Raising a lower bound a few Pauli strings at a time: 10 electrons in 8 orbitals of thiirene with its C2–H5 bond stretched to 2.10 Å

Thiirene (C₂H₂S, SMILES C1=CS1, with its heavy atoms numbered from the left), with its C2–H5 bond stretched from 1.06 to 2.10 Å. Bond lengths in Å: C1–C2 1.28; C2–S 1.84. We keep 10 electrons in 8 atom-centred combinations of RHF/cc-pVDZ orbitals, and freeze the other 20. They are 1 = s(S), 2 = sp(C2→S), 3 = sp(S→C2), 4 = sp(C2→H5), 5 = s(H5), 6 = p(C1), 7 = p(C2), 8 = p(S).

We keep only the states in which each of the orbital pairs (2, 3), (4, 5) and (6, 7) holds one up and one down electron. Orbitals 1 and 8 stay full. Each electron is then a qubit, which is 0 in the first orbital of its pair and 1 in the second. Qubits 1, 2 and 3 are the pairs' up electrons, and 4, 5 and 6 their down electrons. Leaving out states can only raise the energy, so a lower bound for these qubits is not one for the whole active space. In Pauli strings, with rounded coefficients in millihartree and without its constant or any very small terms, H is defined as the average of this sum and its image under the exchange of qubits 1 ↔ 4, 2 ↔ 5 and 3 ↔ 6:
−558 X1 + 103 Z1 − 238 X2 − 96 Z2 − 341 X3 − 30 Z3 + 3 X1X2 − 3 X1Z2 − 11 Z1X2 + 75 Z1Z2 + 6 X1Z3 + 2 Y1Y3 − 9 Z1X3 − 83 Z1Z3 + 12 X1X4 − 9 X1Z4 + 125 Z1Z4 + 2 X1X5 − 8 X1Z5 − 12 Z1X5 + 103 Z1Z5 + 3 X1X6 + 5 X1Z6 − 11 Z1X6 − 105 Z1Z6 + 2 X2X3 + 11 X2Z3 − 4 Z2X3 − 66 Z2Z3 + 6 X2X5 − 5 X2Z5 + 170 Z2Z5 + 2 X2X6 + 10 X2Z6 − 14 Z2X6 − 99 Z2Z6 + 7 X3X6 + 138 Z3Z6

E₀ is the lowest eigenvalue of this H. Its energy is linear in the moments, the expectation values of Pauli strings. As H is real, we can take the state to be real, so that strings with an odd number of Y's have moment zero. We also average the state over the exchange, so that a string and its image have the same moment. Minimizing ⟨H⟩ over all values of the moments that meet a chosen set of necessary conditions is a semidefinite program, and gives a lower bound (the moment or sum-of-squares hierarchy, or bootstrap).

The conditions that we impose are:
- Box bounds: every moment is within ±1.
- The square O†O has ⟨O†O⟩ ≥ 0 for every real combination O of the operators in a chosen basis, so that their moment matrix ⟨A†B⟩ is positive semidefinite. The basis can hold 1 and any string on one or two qubits, times i if it has an odd number of Y's. Products follow from X² = Y² = Z² = 1, XY = iZ, YZ = iX and ZX = iY. A moment enters the program when it first appears in H or in a condition, so a larger basis can bring new unknowns. So we test a candidate on the known part of its matrix, leaving out the operators whose products with it are new moments.

This H is small enough to diagonalize, so we do that first. To make a trial state, we take the main kets of the exact lowest state, and optimize and round their amplitudes. This trial state, which we don't normalize, gives an upper bound. Its kets give the qubits in order, with Z = 1 on 0 and Z = −1 on 1.
ψ = 50|001110⟩ + 50|110001⟩ + 42|101010⟩ + 42|010101⟩ + 41|101110⟩ + 41|110101⟩ + 38|111000⟩ + 38|000111⟩ + 37|011100⟩ + 37|100011⟩ + 33|111100⟩ + 33|001010⟩ + 33|010001⟩ + 33|100111⟩ + 31|001100⟩ + 31|101100⟩ + 31|100001⟩ + 31|100101⟩ + 30|110000⟩ + 30|000110⟩ + 29|101000⟩ + 29|111001⟩ + 29|000101⟩ + 29|111101⟩ + 29|001111⟩ + 29|101111⟩ + 27|011000⟩ + 27|010100⟩ + 27|100010⟩ + 27|000011⟩ + 26|011101⟩ + 26|101011⟩ + 25|100000⟩ + 25|000100⟩ + 24|010000⟩ + 24|000010⟩ + 22|100100⟩ + 21|110100⟩ + 21|100110⟩ + 21|101101⟩ + 19|001000⟩ + 19|000001⟩ + 18|000000⟩ + 18|101001⟩ + 18|011001⟩ + 18|001101⟩ + 18|001011⟩ + 16|011110⟩ + 16|110011⟩ + 15|111010⟩ + 15|010111⟩ + 13|011010⟩ + 13|010011⟩ + 13|111011⟩ + 13|011111⟩ + 11|111110⟩ + 11|110111⟩ + 11|111111⟩ + 10|001001⟩ + 9|010010⟩ + 9|011011⟩ + 8|110010⟩ + 8|010110⟩
Its energy is U ≈ −1218.871. By the gap we mean U minus the lower bound, and by a gain or loss a rise or fall of the lower bound. We also use E₀ to judge our progress and decide when to stop.

We start with these operators in the basis:
Basis: 1, X1, Z1, X2, Z2, X3, Z3, X4, Z4, X5, Z5, X6, Z6
The bound is then −1630.

At each step we look for single operators or small groups that would rule out the current minimizer, and shortlist them, mainly by cheap estimates that use ψ. We try each candidate by solving again, and keep the one that raises the bound most per operator. Those that we show or work through are picked afterwards: the winner, and a sample that favours large gains and violations. Choices are made before rounding, and ties or very near ties are broken arbitrarily. Gains, losses and computed bounds follow from the rounded gaps, so a very small gain or loss shows as zero. Moments, matrix entries, weights and other diagnostics are each rounded from unrounded values, so they can disagree in the last digits, or show as zero when small. Numbers are computed in floating point unless they are called proved. Proved bounds are rounded outwards, and the windows between them come from the printed numbers. By the minimizer we mean the optimal moments, taken near their analytic centre if they aren't unique.

The dual solution is a certificate: it writes ⟨H⟩ as the bound plus nonnegative terms, such as weighted squares. A term's slack is its value in ψ, so the slacks add up to the gap and show where the bound, or ψ, falls short. In a tight certificate, an operator's square can therefore have a large weight only if the operator nearly annihilates ψ. A certificate's split into squares isn't unique, so squares that we quote in different places can come from different splits. If a square averages to −v at the minimizer, forcing it up to zero should raise the bound by about kv²/2, where k is its stiffness. A new operator often gains more than that, since it allows other squares too. One extra solve gives the stiffness of every square: 1/k = gᵀ(∇²Φ)⁻¹g, where g is the gradient of that average with respect to the independent moments, and Φ = −μ Σ log det is the interior-point solver's barrier, summed over the blocks and scalar inequalities, at the central path's point with μ = gap/200.

Step 1. The gap is 411. We try 30 candidates, and show 7.
Terms with most slack, taking at most one from each block: the square of Z1 + Z4 − 0.88 Z3 − 0.88 Z6 + … with weight 49 has 126.
The off-diagonal moments that lower the minimizer's energy most, relative to ψ, are ⟨X2⟩ = 0.99 (0.81 in ψ; coefficient −238 in ⟨H⟩, counting every term with this moment), ⟨X3⟩ = 1 (0.92 in ψ; coefficient −341 in ⟨H⟩) and ⟨X1⟩ = 0.998 (0.965 in ψ; coefficient −558 in ⟨H⟩).
add | lowest eigenvector of the enlarged matrix | eigenvalue −v | eigenvector's square in ψ | k | kv²/2 | gain
iX1Y3 | 0.6 Z1 − 0.6 iX1Y3 + 0.6 Z3 + 0.04 X3 | −1.0 | 0.37 | 15 | 8 | 125
iY1X3 | 0.6 Z3 − 0.6 iY1X3 + 0.6 Z1 + 0.04 X1 | −1.0 | 0.37 | 15 | 8 | 120
Z1X4 | 0.7 Z1 − 0.5 Z1X4 + 0.5 Z4 − 0.06 + … | −0.41 | 0.17 | 4000 | 336 | 96
X2Z5 | 0.7 Z5 − 0.5 X2Z5 + 0.5 Z2 + 0.2 + … | −0.40 | 0.043 | 2300 | 184 | 78
iY2Z5 | 0.8 X2 − 0.5 iY2Z5 + 0.2 Z2 − 0.1 X1 + … | −0.55 | 0.035 | 1700 | 257 | 108
iX4Y5 | 0.8 Z5 − 0.5 iX4Y5 − 0.2 Z3 + 0.2 Z6 + … | −0.53 | 0.17 | 640 | 90 | 115
iY4X6 | 0.6 Z6 − 0.6 iY4X6 + 0.6 Z4 + 0.04 X4 | −1.0 | 0.37 | 15 | 8 | 120
We keep iX1Y3. To see why iX1Y3 and Z3 go together, note that iX1Y3|000110⟩ = Z3|101110⟩. These kets have amplitudes 30 and 41 in ψ, so they cancel in iX1Y3 − 0.73 Z3. Its square averages to 0.23 in ψ, against 1.0 for iX1Y3 alone. The new certificate has iX1Y3 in the square of Z3 − 0.71 iX1Y3 + 0.46 Z6 − 0.24 Z5 + …, with weight 143.

Step 2. The gap is 285.9. We try 29 candidates, and show 11.
(a) The minimizer has ⟨Z1Z5⟩ = −0.98 (−0.09 in ψ) and ⟨X2⟩ = 0.99. For O = Z2 − 0.7 iY2 + 0.7 Z4,
⟨O†O⟩ = 1.98 − 1.4⟨X2⟩ + 1.4⟨Z1Z5⟩ = 1.98 − 1.39 − 1.37 = −0.78, against 0.72 in ψ.
Adding iY2 would bring in the new moment ⟨X1Y2Y3⟩, and give the enlarged matrix the lowest eigenvalue −0.52, whose eigenvector's square has stiffness 1200, which suggests a gain of 162. It gains 131.8.
(b) The minimizer has ⟨Z2Z5⟩ = −0.95 (−0.49 in ψ). For O = X5 − 0.7 iZ2Y5 − 0.7,
⟨O†O⟩ = 1.98 + 1.4⟨Z2Z5⟩ − 1.4⟨X2⟩ = 1.98 − 1.33 − 1.39 = −0.74, against 0.16 in ψ.
Adding iZ2Y5 would bring in the new moments ⟨Y2Y5⟩ and ⟨X1Z2Y3Y5⟩, and give eigenvalue −0.54 and stiffness 3200, so we expect 467, except that a gain can't exceed the gap. It gains 105.7.
Gains from other candidates: iY1 → 109.5; iY5 → 131.8; Y1Y3 and iY1Z3 → 23.6; X1X4 and Y1Y4 → 68.3; iZ1Y4 → 85.8; X2X4 and Y2Y4 → 31.1; X2Z5 → 74.2; iY2Z5 → 105.7; Z2Z5 → 106.7.
We keep iY2. Note that iY2|100001⟩ = Z2|110001⟩. These kets have amplitudes 31 and 50 in ψ, so they cancel in iY2 − 0.62 Z2. Its square averages to 0.38 in ψ, against 1.0 for iY2 alone. The new certificate has iY2 in the square of Z2 − 0.66 iY2 + 0.52 Z5 + 0.29 Z4 + …, with weight 161, and its cross terms with iY2 supply −212 of the coefficient −238 of ⟨X2⟩ in ⟨H⟩.

Step 3. The gap is 154.1. We try 29 candidates, and show 6.
Off the diagonal, the energy is lowered most by ⟨X2X5⟩ = −0.11 (0.92 in ψ; coefficient 6 in ⟨H⟩).
The minimizer has ⟨Z1Z4⟩ = −0.96 (−0.20 in ψ) and ⟨X1X6⟩ = 0.99. For O = Z4 + 0.7 Z1 − 0.7 iX3Y4,
⟨O†O⟩ = 1.98 + 1.4⟨Z1Z4⟩ − 1.4⟨X1X6⟩ = 1.98 − 1.34 − 1.39 = −0.75, against 0.45 in ψ.
Adding iX3Y4 would bring in the new moments ⟨Y1Y6⟩ and ⟨Y1Y5X6⟩, and give eigenvalue −0.43 and stiffness 830, so we expect 77. It gains 38.8.
Other candidates:
add | eigenvector | −v | in ψ | k | kv²/2 | gain
iY1 | 0.7 Z1 − 0.5 iY1 + 0.4 Z4 + 0.09 X1 + … | −0.42 | 0.13 | 4800 | 423 | 92.6
iY4 | 0.7 Z4 − 0.5 iY4 + 0.4 Z1 + 0.09 X4 + … | −0.42 | 0.13 | 3800 | 335 | 92.6
X1X4, Y1Y4, X4X5 | 0.7 X1X4 − 0.5 Y1Y4 − 0.4 X4 − 0.2 X4X5 | −0.42 | 0.17 | 530 | 47 | 67.9
iY1Z4 | 0.8 X1 − 0.5 iY1Z4 − 0.2 X6 − 0.2 X5 + … | −0.51 | 0.17 | 940 | 122 | 82.7
X4X6 | 0.5 X6 − 0.5 X4X6 + 0.5 X4 − 0.5 + … | −0.12 | 0.013 | 2300 | 17 | 20.4
We keep iY1. Note that iY1|101110⟩ = Z1|001110⟩. These kets have amplitudes 41 and 50 in ψ, so they cancel in iY1 − 0.82 Z1. Its square averages to 0.089 in ψ, against 1.0 for iY1 alone. The new certificate has iY1 in the square of Z1 − 0.89 iY1 + 0.39 Z4 − 0.21 Z6 + …, with weight 159, and its cross terms with iY1 supply −283 of the coefficient −558 of ⟨X1⟩ in ⟨H⟩.

Step 4. The gap is 61.5. We try 29 candidates, and show 9.
Terms with most slack: the square of Z3 + 0.77 Z6 − 0.63 iX1Y3 − 0.61 Z1 + … with weight 86 has 24.
Off the diagonal, the energy is lowered most by ⟨X3⟩ = 0.946 (0.920 in ψ; coefficient −341 in ⟨H⟩), ⟨X2X5⟩ = 0.05 (0.92 in ψ; coefficient 6 in ⟨H⟩) and ⟨X1X4⟩ = 0.57 (0.97 in ψ; coefficient 12 in ⟨H⟩).
The minimizer has ⟨X1X3⟩ = 0.69 (0.89 in ψ; coefficient 0 in ⟨H⟩), ⟨X1⟩ = 0.88 and ⟨X3⟩ = 0.95. For O = iY1 − Z1 − iY1X3 + Z1X3,
⟨O†O⟩ = 4 − 4⟨X1⟩ − 4⟨X3⟩ + 4⟨X1X3⟩ = 4.00 − 3.52 − 3.80 + 2.76 = −0.56, against 0.018 in ψ.
Adding iY1X3 and Z1X3 would bring in 9 new moments, and give eigenvalue −0.14 and stiffness 1900, so we expect 19. They gain 28.2, and separately they gain 25.6 and 6.3.
Other candidates:
add | eigenvector | −v | in ψ | k | kv²/2 | gain
iY3 | 0.7 Z3 − 0.6 iY3 + 0.4 Z6 − 0.1 Z5 + … | −0.20 | 0.030 | 2400 | 48 | 46.1
iY6 | 0.7 Z6 − 0.6 iY6 + 0.4 Z3 − 0.1 Z2 + … | −0.20 | 0.032 | 2500 | 50 | 45.9
iY1X3 | 0.5 iY1 + 0.5 Z3 − 0.4 iY1X3 − 0.4 iX1Y3 + … | −0.087 | 0.047 | 2200 | 8.3 | 25.6
iX1Y4, X1Z4 | 0.8 X1Z4 − 0.4 iX1Y4 − 0.4 Z4 − 0.3 iY1 + … | −0.087 | 0.031 | 1700 | 6.4 | 4.9
X2X5 | 0.5 X2 + 0.5 X5 − 0.5 X2X5 − 0.5 + … | −0.38 | 0.30 | 120 | 8.7 | 2.4
Z2Z5 | 0.4 Z2Z5 − 0.3 X5 − 0.3 X2 + 0.7 + … | −0.22 | 0.044 | 1000 | 24 | 8.9
Z3Z6 | 0.4 Z3Z6 − 0.4 X3 − 0.4 X6 + 0.8 + … | −0.26 | 0.030 | 1400 | 47 | 37.5
X4X5 | 0.5 X4 + 0.5 X5 − 0.5 X4X5 − 0.5 + … | −0.16 | 0.005 | 22 | 0.3 | 0.1
We keep iY3.

Step 5. The gap is 15.39. We try 30 candidates, and show 8.
Terms with most slack: the square of Z2 − 0.73 iY2 + 0.64 Z5 − 0.48 + … with weight 91 has 8.6.
(a) The minimizer has ⟨X1X5⟩ = 0.855 (0.79 in ψ; coefficient 2 in ⟨H⟩) and ⟨Z2Z5⟩ = −0.548 (−0.49 in ψ). For O = X5 − 0.8 X1 − 0.5 iZ2Y5,
⟨O†O⟩ = 1.89 − 1.6⟨X1X5⟩ + ⟨Z2Z5⟩ = 1.890 − 1.368 − 0.548 = −0.026, against 0.14 in ψ.
Adding iZ2Y5 would bring in 4 new moments, and give eigenvalue −0.14 and stiffness 56, so we expect 0.55. It gains 6.60.
(b) The minimizer has ⟨X2X5⟩ = 0.18 (0.92 in ψ; coefficient 6 in ⟨H⟩) and ⟨X2⟩ = 0.76. For O = X2 + X5 − 0.8 Z2Z5 − 1.7,
⟨O†O⟩ = 5.53 + 2⟨X2X5⟩ − 6.8⟨X2⟩ + 2.72⟨Z2Z5⟩ = 5.53 + 0.36 − 5.17 − 1.49 = −0.77, against 0.53 in ψ.
Adding Z2Z5 would bring in 4 new moments, and give eigenvalue −0.20 and stiffness 1300, so we expect 26, except that a gain can't exceed the gap. It gains 8.27.
Gains from other candidates: iY1X2 → 0.26; Z1X4 → 1.14; iX1Y5 → 0.12; X2X3 → 0.10; X2X5 → 2.16; iY3X6 → 0.17.
We keep Z2Z5.

Step 6. The gap is 7.12. We try 29 candidates, and show 9.
Off the diagonal, the energy is lowered most by ⟨X3X6⟩ = 0.63 (0.98 in ψ; coefficient 7 in ⟨H⟩) and ⟨X1X4⟩ = 0.85 (0.97 in ψ; coefficient 12 in ⟨H⟩).
add | eigenvector | −v | in ψ | k | kv²/2 | gain
iX1Y2 | 0.7 iY2 − 0.5 Z2 − 0.3 iX1Y2 − 0.3 Z5 + … | −0.014 | 0.0080 | 590 | 0.06 | 0.10
iY1X2 | 0.7 iY1 − 0.6 Z1 − 0.2 Z2 − 0.1 iY1X2 + … | −0.0052 | 0.0075 | 2800 | 0.04 | 0.13
Z1X4 | 0.8 Z1 − 0.4 iY1 − 0.4 Z1X4 + 0.2 Z4 + … | −0.030 | 0.0077 | 5100 | 2.3 | 0.87
iZ2Y3 | 0.6 X3 + 0.5 X6 − 0.4 X2 − 0.08 iZ2Y3 + … | −0.0068 | 0.17 | 1300 | 0.03 | 0.14
iZ2Y6 | 0.6 X6 + 0.6 X3 − 0.3 X4 + 0.1 iZ2Y6 + … | −0.011 | 0.20 | 1400 | 0.08 | 0.12
X3X6 | 0.5 X3 + 0.5 X6 − 0.5 X3X6 − 0.5 + … | −0.17 | 0.14 | 470 | 6.8 | 1.13
iY3X6, Z3X6 | 0.5 iY3 − 0.5 Z3 − 0.5 iY3X6 + 0.5 Z3X6 + … | −0.17 | 0.14 | 470 | 6.8 | 2.09
Z3X6 | 0.8 Z3 − 0.4 iY3 − 0.4 Z3X6 + 0.3 Z6 + … | −0.092 | 0.016 | 2000 | 8.5 | 1.94
Z3Z6 | 0.4 X3 + 0.4 X6 − 0.3 Z3Z6 − 0.8 + … | −0.091 | 0.016 | 2000 | 8.3 | 1.94
We keep Z3X6.

Step 7. The gap is 5.18. We try 29 candidates, and show 8.
Terms with most slack: the square of Z2 − 0.96 Z3 + 0.96 Z1 − 0.84 iY1 + … with weight 66 has 2.3.
(a) The minimizer has ⟨Z2X3Z5⟩ = −0.75 (−0.44 in ψ; coefficient 0 in ⟨H⟩) and ⟨X2⟩ = 0.81. For O = Z2Z5 + 0.7 X3 − 0.7 iZ2Y5,
⟨O†O⟩ = 1.98 + 1.4⟨Z2X3Z5⟩ − 1.4⟨X2⟩ = 1.98 − 1.05 − 1.13 = −0.20, against 0.22 in ψ.
Adding iZ2Y5 would bring in 4 new moments, and give eigenvalue −0.23 and stiffness 2.5, so we expect 0.07. It gains 0.11.
(b) The minimizer has ⟨X1X4⟩ = 0.85 (0.97 in ψ; coefficient 12 in ⟨H⟩), ⟨X1⟩ = 0.960 and ⟨Z1Z4⟩ = −0.21. For O = X1 + X4 − 0.4 Z1Z4 − 2,
⟨O†O⟩ = 6.16 + 2⟨X1X4⟩ − 8⟨X1⟩ + 1.6⟨Z1Z4⟩ = 6.160 + 1.700 − 7.680 − 0.336 = −0.156, against 0.073 in ψ.
Adding Z1Z4 would bring in 7 new moments, and give eigenvalue −0.031 and stiffness 4600, so we expect 2.2. It gains 0.96.
Gains from other candidates: iX1Y4 and X1Z4 → 1.15; iY1X4 and Z1X4 → 1.07; Z1X4 → 0.86; iY2Z5 → 0.09; X3Z6 → 0.61; iX4Y5 → 0.06.
We keep Z1Z4. The new certificate has Z1Z4 in the square of Z1 − 0.91 iY1 + 0.27 Z1Z4 + 1.29 + …, with weight 17, and its cross terms with Z1Z4 supply −8.1 of the coefficient −9 of ⟨X1Z4⟩ in ⟨H⟩.

Step 8. The gap is 4.22. We try 29 candidates, and show 6.
add | eigenvector | −v | in ψ | k | kv²/2 | gain
iY1Z4 | 0.7 Z1Z4 − 0.5 iY1Z4 + 0.4 Z2Z5 + 0.2 X6 + … | −0.31 | 0.24 | 2.3 | 0.11 | 0.24
iZ1Y4 | 0.7 Z1Z4 − 0.5 iZ1Y4 + 0.4 Z2Z5 + 0.2 X3 + … | −0.31 | 0.24 | 2.3 | 0.11 | 0.27
X1Z5 | 0.6 Z2 + 0.6 X1Z5 − 0.4 iY2 − 0.2 Z5 + … | −0.073 | 0.037 | 30 | 0.08 | 0.08
X2Z4 | 0.7 Z1 − 0.5 iY1 + 0.5 X2Z4 − 0.2 Z4 + … | −0.16 | 0.088 | 5.3 | 0.07 | 0.08
iY3X4 | 0.7 Z3 − 0.4 iY3 − 0.4 Z3X6 + 0.3 iY3X4 + … | −0.015 | 0.016 | 1400 | 0.16 | 0.14
X3Z6 | 0.5 X3Z6 − 0.4 Z2 − 0.4 Z6 − 0.4 Z1 + … | −0.070 | 0.020 | 270 | 0.66 | 0.62
We keep X3Z6.

Step 9. The gap is 3.60. We try 29 candidates, and show 11.
Terms with most slack: the square of Z2 + 0.89 Z1 − 0.79 iY1 − 0.72 iY2 + … with weight 86 has 2.0.
(a) The minimizer has ⟨Z1X2Z4⟩ = −0.58 (−0.17 in ψ; coefficient 0 in ⟨H⟩) and ⟨X1⟩ = 0.96. For O = Z1Z4 − 0.9 iY1Z4 + 0.5 X2,
⟨O†O⟩ = 2.06 − 1.8⟨X1⟩ + ⟨Z1X2Z4⟩ = 2.06 − 1.73 − 0.58 = −0.25, against 0.16 in ψ.
Adding iY1Z4 would bring in the new moments ⟨Y1Y4⟩ and ⟨Y1Y2Z4⟩, and give eigenvalue −0.33 and stiffness 3.1, so we expect 0.17. It gains 0.28.
(b) The minimizer has ⟨Z1Z2Z4Z5⟩ = −0.57 (0.11 in ψ), ⟨Z1X3Z4⟩ = −0.29 and ⟨Z2X3Z5⟩ = −0.52. For O = Z1Z4 − 0.8 iZ1Y4 + 0.7 Z2Z5 + 0.5 X3,
⟨O†O⟩ = 2.38 − 1.6⟨X1⟩ + 1.4⟨Z1Z2Z4Z5⟩ + ⟨Z1X3Z4⟩ + 0.7⟨Z2X3Z5⟩ = 2.38 − 1.54 − 0.80 − 0.29 − 0.36 = −0.61, against 0.49 in ψ.
Adding iZ1Y4 would bring in the new moments ⟨Y1Y4⟩, ⟨Z1Y2Y4⟩ and ⟨Z1Y3Y4⟩, and give eigenvalue −0.33 and stiffness 3.1, so we expect 0.17. It gains 0.29.
Gains from other candidates: iY5 and iX4Y5 → 0.17; X1X2 → 0.15; iX1Y2 → 0.21; iY1X2 → 0.25; X1X5 → 0.10; iY1X5 and Z1X5 → 0.11; iY2Z5 → 0.27; iZ2Y5 → 0.27; X3X4 → 0.20.
We keep iZ1Y4.

Step 10. The gap is 3.31. We try 29 candidates, and show 8.
add | eigenvector | −v | in ψ | k | kv²/2 | gain
iY4 | 0.5 Z1 + 0.5 Z4 − 0.4 iY4 − 0.4 iY1 + … | −0.0073 | 0.0020 | 4600 | 0.12 | 0.09
X1X4 | 0.5 X4 − 0.5 X1X4 + 0.5 X1 − 0.5 + … | −0.018 | 0.0013 | 2400 | 0.39 | 0.17
iY1X4 | 0.8 iY1 − 0.5 Z1 − 0.3 iY1X4 − 0.2 Z4 + … | −0.0043 | 0.0025 | 9300 | 0.09 | 0.15
Y1Y4, iY1Z4 | 0.5 iY1Z4 + 0.5 iZ1Y4 − 0.5 Z1Z4 + 0.5 Y1Y4 + … | −0.018 | 0.0009 | 2200 | 0.36 | 0.18
iY1Z4 | 0.7 Z1Z4 − 0.4 iY1Z4 − 0.3 iZ1Y4 + 0.3 iY3 + … | −0.010 | 0.022 | 200 | 0.01 | 0.03
iZ2Y5 | 0.6 Z2Z5 − 0.5 iZ2Y5 + 0.3 X6 + 0.3 X3 + … | −0.14 | 0.080 | 4.2 | 0.04 | 0.11
X5X6 | 0.6 X6 − 0.5 X5X6 + 0.4 X5 − 0.4 + … | −0.16 | 0.030 | 6.6 | 0.08 | 0.08
Z5X6 | 0.6 Z2 + 0.5 Z5X6 − 0.5 iY2 − 0.2 X6 + … | −0.11 | 0.045 | 7.4 | 0.04 | 0.06
We keep X1X4. Note that X1X4|101110⟩ = X4|001110⟩. These kets have amplitudes 41 and 50 in ψ, so they cancel in X1X4 − 0.82 X4. Its square averages to 0.089 in ψ, against 1.0 for X1X4 alone. The new certificate has X1X4 in the square of iY1 − 0.98 Z1 + 0.59 X4 − 0.39 X1X4 − 0.39 + …, with weight 22, and its cross terms with X1X4 supply 6.7 of the coefficient 12 of ⟨X1X4⟩ in ⟨H⟩.

Step 11. The gap is 3.14. We try 30 candidates, and show 7.
(a) The minimizer has ⟨Z2X3Z5⟩ = −0.592 (−0.44 in ψ; coefficient 0 in ⟨H⟩) and ⟨X2⟩ = 0.816. For O = Z2 − 0.8 iY2 + 0.6 Z5X6,
⟨O†O⟩ = 2 − 1.6⟨X2⟩ + 1.2⟨Z2X3Z5⟩ = 2.0000 − 1.3056 − 0.7104 = −0.0160, against 0.17 in ψ.
Adding Z5X6 would bring in 8 new moments, and give eigenvalue −0.063 and stiffness 10, so we expect 0.02. It gains 0.03.
(b) The minimizer has ⟨X2Z5⟩ = 0.26. For O = Z2Z5 − 0.8 iZ2Y5 + 0.6 X3 − 0.3 iY2,
⟨O†O⟩ = 2.09 − 1.6⟨X2⟩ + 1.2⟨Z2X3Z5⟩ − 0.6⟨X2Z5⟩ = 2.090 − 1.306 − 0.710 − 0.156 = −0.082, against 0.087 in ψ.
Adding iZ2Y5 would bring in 5 new moments, and give eigenvalue −0.10 and stiffness 30, so we expect 0.15. It gains 0.18.
Gains from other candidates: iY1Z2 and Z1Z2 → 0.10; iY2Z5 → 0.17; X2X6 → 0.05; X3X5 → 0.05; X4X5 → 0.07.
We keep iZ2Y5.

Step 12. The gap is 2.962. We try 29 candidates, and show 7.
add | eigenvector | −v | in ψ | k | kv²/2 | gain
iY6 | 0.5 iY6 + 0.5 iY3 − 0.4 X3Z6 − 0.4 Z3X6 + … | −0.019 | 0.0039 | 1500 | 0.27 | 0.091
iY1X2 | 0.5 iY1 − 0.5 Z1 − 0.4 Z2 − 0.06 iY1X2 + … | −0.0011 | 0.0031 | 63000 | 0.038 | 0.107
X1X6 | 0.5 X6 − 0.5 X1X6 − 0.4 X4 + 0.3 X1X4 + … | −0.047 | 0.013 | 110 | 0.12 | 0.087
iY2Z5 | 0.7 Z2Z5 − 0.4 iZ2Y5 − 0.4 iY2Z5 − 0.3 + … | −0.0073 | 0.013 | 490 | 0.013 | 0.023
X3X4 | 0.5 X3 − 0.5 X3X4 − 0.4 X1 + 0.4 X1X4 + … | −0.048 | 0.013 | 110 | 0.13 | 0.089
iY3X4, Z3X4 | 0.6 iY3X4 − 0.6 Z3X4 − 0.4 iY3 + 0.3 Z3 + … | −0.036 | 0.012 | 140 | 0.091 | 0.058
iX3Y6 | 0.6 X3Z6 − 0.5 iX3Y6 + 0.4 Z3 − 0.3 iY3 + … | −0.017 | 0.0076 | 650 | 0.094 | 0.129
We keep iX3Y6.

Step 13. The gap is 2.833. We try 29 candidates, and show 9.
add | eigenvector | −v | in ψ | k | kv²/2 | gain
iY5 | 0.6 Z5 + 0.6 Z2 − 0.3 iY2 − 0.3 iY5 + … | −0.0056 | 0.0041 | 5500 | 0.086 | 0.057
X1X2 | 0.5 X2 − 0.5 X1X2 + 0.5 X1 − 0.5 + … | −0.014 | 0.0052 | 280 | 0.027 | 0.027
iY1X2 | 0.5 iY1 − 0.5 Z1 − 0.4 Z2 − 0.06 iY1X2 + … | −0.0012 | 0.0027 | 69000 | 0.050 | 0.117
iX1Y4 | 0.6 Z1 − 0.6 iY1 + 0.4 Z4 − 0.3 iX1Y4 + … | −0.0021 | 0.0038 | 4800 | 0.011 | 0.014
X1X6 | 0.6 X6 − 0.5 X1X6 − 0.4 X4 + 0.3 X1X4 + … | −0.030 | 0.013 | 170 | 0.077 | 0.065
iY2X5 | 0.6 Z2 − 0.6 iY2 + 0.4 Z5 + 0.2 iY2X5 + … | −0.0017 | 0.0053 | 9900 | 0.014 | 0.023
iY2Z5 | 0.7 Z2Z5 − 0.4 iZ2Y5 − 0.4 iY2Z5 + 0.2 X5 + … | −0.0072 | 0.012 | 650 | 0.017 | 0.024
X3X4 | 0.6 X3 − 0.5 X3X4 − 0.4 X1 + 0.3 X1X4 + … | −0.031 | 0.013 | 170 | 0.082 | 0.067
iY3X4 | 0.6 Z3 + 0.5 iX3Y6 − 0.4 iY3 + 0.2 iY3X4 + … | −0.0029 | 0.0051 | 6500 | 0.027 | 0.052
We keep iY1X2.

Step 14. The gap is 2.716. We try 48 candidates, and show 4.
Gains from some candidates: iY4 → 0.064; iY1Z5 and Z1Z5 → 0.074; X1X6 → 0.060; X2X5 → 0.055.
A larger group can help where its members can't. So when progress is slow, we may also add many of a block's operators at once, and repeatedly drop those that the certificate needs least. Of the groups along the way that are small enough for one step (never over 14) and keep over 15% of the gain that the pruning starts with, we take the one that gains most per operator. Blocks that lack fewer than four operators are left out. A dash means that the operators added gain too little to be worth pruning, or that pruning left no such group. The pruning starts from only 40 of the missing operators.
missing operators | gain from all | group left by pruning | its gain | per operator
128 | 1.332 | iY5, iZ2Y4, iY2Z5, iZ2Y6 | 0.498 | 0.125
We keep iY5, iZ2Y4, iY2Z5 and iZ2Y6.

Step 15. The gap is 2.218. We try 29 candidates, and show 7.
Terms with most slack: the square of Z1 − 0.93 iY1 − 0.65 Z3 + 0.55 iY3 + … with weight 111 has 1.3.
add | eigenvector | −v | in ψ | k | kv²/2 | gain
iY4 | 0.5 Z4 + 0.5 Z1 − 0.4 iY1 − 0.4 iY4 + … | −0.0083 | 0.0017 | 2200 | 0.076 | 0.038
X1X6 | 0.6 X6 − 0.5 X1X6 − 0.4 X4 + 0.4 X1X4 + … | −0.028 | 0.012 | 88 | 0.034 | 0.046
iX1Y6, X1Z6 | 0.5 X1Z6 + 0.5 iX3Y6 − 0.5 iX1Y6 − 0.4 X3Z6 + … | −0.036 | 0.0023 | 46 | 0.030 | 0.031
iX2Y5 | 0.5 iY1 + 0.5 iX2Y5 − 0.5 Z1 + 0.3 Z2 + … | −0.022 | 0.0062 | 230 | 0.056 | 0.302
X2Z5 | 0.6 X2 − 0.4 iY2Z5 − 0.3 X2Z5 − 0.5 + … | −0.0010 | 0.0023 | 100000 | 0.050 | 0.068
iY2X5 | 0.5 Z5 − 0.5 iY5 + 0.4 iY2X5 − 0.3 Z2 + … | −0.0063 | 0.0034 | 11000 | 0.22 | 0.267
X3X4 | 0.6 X3 − 0.5 X3X4 − 0.4 X1 + 0.4 X1X4 + … | −0.029 | 0.012 | 89 | 0.037 | 0.051
We keep iX2Y5.

Step 16. The gap is 1.916. We try 48 candidates, and show 7.
add | eigenvector | −v | in ψ | k | kv²/2 | gain
X1X3 | 0.5 X4 − 0.5 X1X4 + 0.5 X1X3 − 0.5 X3 + … | −0.012 | 0.0040 | 100 | 0.007 | 0.006
iY1X3, iY1X6 | 0.6 Z1 − 0.6 iY1 − 0.3 iY1X3 + 0.3 iY1X6 + … | −0.0047 | 0.0034 | 7500 | 0.083 | 0.079
X1X6 | 0.5 X6 − 0.5 X1X6 − 0.4 X4 + 0.4 X1X4 + … | −0.026 | 0.012 | 130 | 0.044 | 0.046
X3X4 | 0.6 X3 − 0.5 X3X4 − 0.4 X1 + 0.4 X1X4 + … | −0.027 | 0.012 | 130 | 0.047 | 0.049
iX3Y4, iY3X4, Z3X4 | 0.6 iY3X4 − 0.5 Z3X4 + 0.4 Z3X6 − 0.4 iY3 + … | −0.017 | 0.0085 | 230 | 0.033 | 0.074
iY3X4, Z3X4 | 0.6 iY3X4 − 0.5 Z3X4 − 0.5 iY3 + 0.3 Z3 + … | −0.016 | 0.011 | 490 | 0.063 | 0.061
Z3X4 | 0.7 iY3 − 0.5 Z3 − 0.2 Z3X6 + 0.2 Z3X4 + … | −0.0032 | 0.0057 | 2400 | 0.012 | 0.051
We keep Z3X4.

With 19 operators added, the bound is −1220.736 and the gap is 1.865. We stop here, because little is left to gain in this way.

Putting every allowed operator into the basis would leave a gap of 1.384.

The sum-of-squares certificate for the conditions that we chose, rounded to rational numbers and verified in exact arithmetic, proves E₀ ≥ −1220.736. These are some of its main squares:
weight | operator | slack
269 | Z1 − 0.98 iY1 + 0.22 Z4 + 0.16 + … | 0.70
152 | iY3 − 0.98 Z3 − 0.39 X3Z6 + 0.16 Z5 + … | 0.42
95 | Z2 − 0.61 iY2 + 0.47 Z5 − 0.32 iY5 + … | 0.43
46 | X2 − 0.52 iY2Z5 + 0.3 iY2 − 0.85 + … | 0.22
13 | iX3Y6 − 0.94 X3Z6 + 0.49 Z3 − 0.12 + … | 0.03
4.2 | X4 − 0.87 X1X4 + 0.55 X1 − 0.58 + … | 0.04
Note that Z1|101110⟩ = iY1|001110⟩. These kets have amplitudes 41 and 50 in ψ, so they cancel in Z1 − 0.82 iY1. Its square averages to 0.089 in ψ, against 1.0 for Z1 alone.

With the trial state, we have proved −1220.736 ≤ E₀ ≤ −1218.870, a window of 1.866. Our earlier diagonalization gave E₀ ≈ −1220.255, so the lower bound is off by 0.481 and the upper by 1.385.